The dipole moment μ_z of phenylacetylene from energy bounds alone

Phenylacetylene, C₈H₆, is the planar ring C(CCH)–CH–CH–CH–CH–CH, numbered 1 to 6 in that order, with C7–C8 on C1. The ring atoms lie on a circle in the yz plane, with z pointing from its centre to C1 and numbers increasing from +z towards +y, and outside bonds are radial. Its bonds, and their symmetric copies, are C1–C2 = 1.41, C2–C3 = 1.40, C3–C4 = 1.40, C1–C7 = 1.43, C7–C8 = 1.21 and C–H = 1.09 Å. Ĥ is the Coulomb Hamiltonian of 8 π electrons (46 more are frozen) in 8 orbitals: π₁² π₂² π₃² π₄² of Hartree–Fock (RHF) in cc-pVDZ, and the 4 virtual π combinations closest to the STO-3G space. Its rounded integrals define a finite-basis problem, not the continuum one. Energies are in mEh, with totals counted from E(RHF) = −306.400 Eh. The Fock levels are π₁ −520 (24% on C1), π₂ −425 (34% on C7), π₃ −343, π₄ −317, π₅ 192, π₆ 232, π₇ 373 (28% on C7) and π₈ 489 (24% on C1). Percentages are uncertified weights of orbitals on atoms and, below, of vectors in excitations i → a of the RHF determinant (only the largest are listed).

ψ is the lowest of 924 ¹A₁ states (in C₂v), and A is the dipole moment μ_z, Σqz over all charges q, about the centre of nuclear charge (in D). Operators are projected on these states. Enclose ⟨A⟩ in ψ from the concavity of the lowest energy of Ĥ + λA, using a sharp floor under the second level and these trial states, found anew at each λ in fixed orbitals: configuration interaction with at most a given number of unpaired electrons, the seniority. Bounds are rounded outwards. Widths are taken from the printed bounds; other table entries, intermediate steps and diagnostics use unrounded values.

As exceptions, the worked example's bounds on ⟨A⟩, its δ, each λ* and ratios quoted in the text come from the printed numbers. The Ritz bound U is rounded up, and Temple's L down.

Shell by shell, RHF gives 1.668 (frozen electrons) + 2×1.176 (π₁) − 2×4.697 (π₂) + 2×3.903 (π₃) − 2×1.575 (π₄) ≈ −0.72. A's spectrum lies between A₋ = −54 and A₊ = 54. With ψ as a trial state, the lowest ¹A₁ level of Ĥ + λ(A + 0.7) obeys E₀(λ) ≤ E₀(0) + λ(⟨A⟩ + 0.7). So ⟨A⟩ is enclosed by a Ritz bound U ≥ E₀(0) and Temple's L = E − σ²/(β − E) ≤ E₀(±λ), where E and σ are a trial state's mean energy and spread. β is the second level (at λ = 0, 22% π₂ → π₅) rounded down, and is proved by an untimed Cholesky factorization after lifting the lowest state. λ is in mEh per D.

Seniority 2 (390 functions) has U = −34.6. At λ = 20, L = −104.61 − 193.57²/(85 + 104.61) ≈ −302.3, so ⟨A⟩ ≥ −0.7 + (−302.3 + 34.6)/20 ≈ −15. At λ = −20, L = −104.55 − 200.22²/(51 + 104.55) ≈ −362.3, so ⟨A⟩ ≤ −0.7 + (−34.6 + 362.3)/20 ≈ 16.
λ | E | σ | β | L | ⟨A⟩
−100 | −2054.3 | 428 | −2314 | none | –
−50 | −588.6 | 273 | −480 | −1272.8 | ≤ 25
−20 | −104.6 | 200 | 51 | −362.3 | ≤ 16
−10 | −51.6 | 214 | 186 | −244.2 | ≤ 21
−5 | −38.7 | 218 | 231 | −215.7 | ≤ 36
0 | −34.6 | 219 | 256 | −199.7 | –
5 | −39.3 | 215 | 241 | −204.5 | ≥ −35
10 | −52.5 | 208 | 203 | −221.9 | ≥ −20
20 | −104.6 | 194 | 85 | −302.3 | ≥ −15
50 | −541.7 | 271 | −426 | −1175.2 | ≥ −24
100 | −1798.3 | 425 | −2152 | none | –

Summed over excited states, the uncertified curvature −E₀″(0) is χ = 2×1.87²/346 (22% π₂ → π₅) + 2×3.85²/355 (69% π₄ → π₅) + 2×5.33²/409 (69% π₃ → π₆) + … ≈ 0.260. If the uncertainty δ = U − L(0) = 165.1 and χ stayed constant, ±λ would give a width of 2δ/λ + χλ, which is least, 19, at λ* = √(330.2/0.260) ≈ 36. At the two best λ, though, E − L is 200 and 260. Of the actual 31, rounding aside, about 62% comes from the errors of L, 19% from curvature and the rest from the error of U.

For each trial space, trying round λ in a range set by λ*, the excitation gap and A's spread, and with the width in units of 0.117, the distance from RHF's −0.718 to the uncertified true −0.601:
trial | dimension | ms each | δ | λ* | best λ tried | lower | upper | width
RHF | 1 | <0.1 | 280 | 46 | ±10 | −40 | 42 | 700
seniority 0 | 70 | 0.5 | 200 | 39 | ±10 | −29 | 30 | 500
seniority 2 | 390 | 8 | 170 | 36 | ±20 | −15 | 16 | 260
seniority 4 | 750 | 45 | 7.2 | 7.4 | ±5 | −2.9 | 1.7 | 39
seniority 6 | 910 | 90 | 2.7 | 4.6 | ±5 | −1.8 | 0.7 | 21

From seniority 2 to seniority 6, δ shrinks 63-fold and the width 12-fold. Every interval contains the RHF value, −0.72, so the direction of the correlation shift is not decided. The sign of ⟨A⟩ is left open. Of the uncertified shift, 0.117, changes of occupation (chiefly π₂ −0.050, π₃ −0.078, π₄ −0.082, π₅ +0.087 and π₆ +0.078) supply 0.135. The other −0.018 is off-diagonal, A_pq times the density matrix, with its largest terms from π₂–π₄ (2×7.96×(−0.00626) ≈ −0.10), π₄–π₅ (2×4.78×0.00922 ≈ 0.088) and π₇–π₈ (2×7.41×(−0.00340) ≈ −0.050).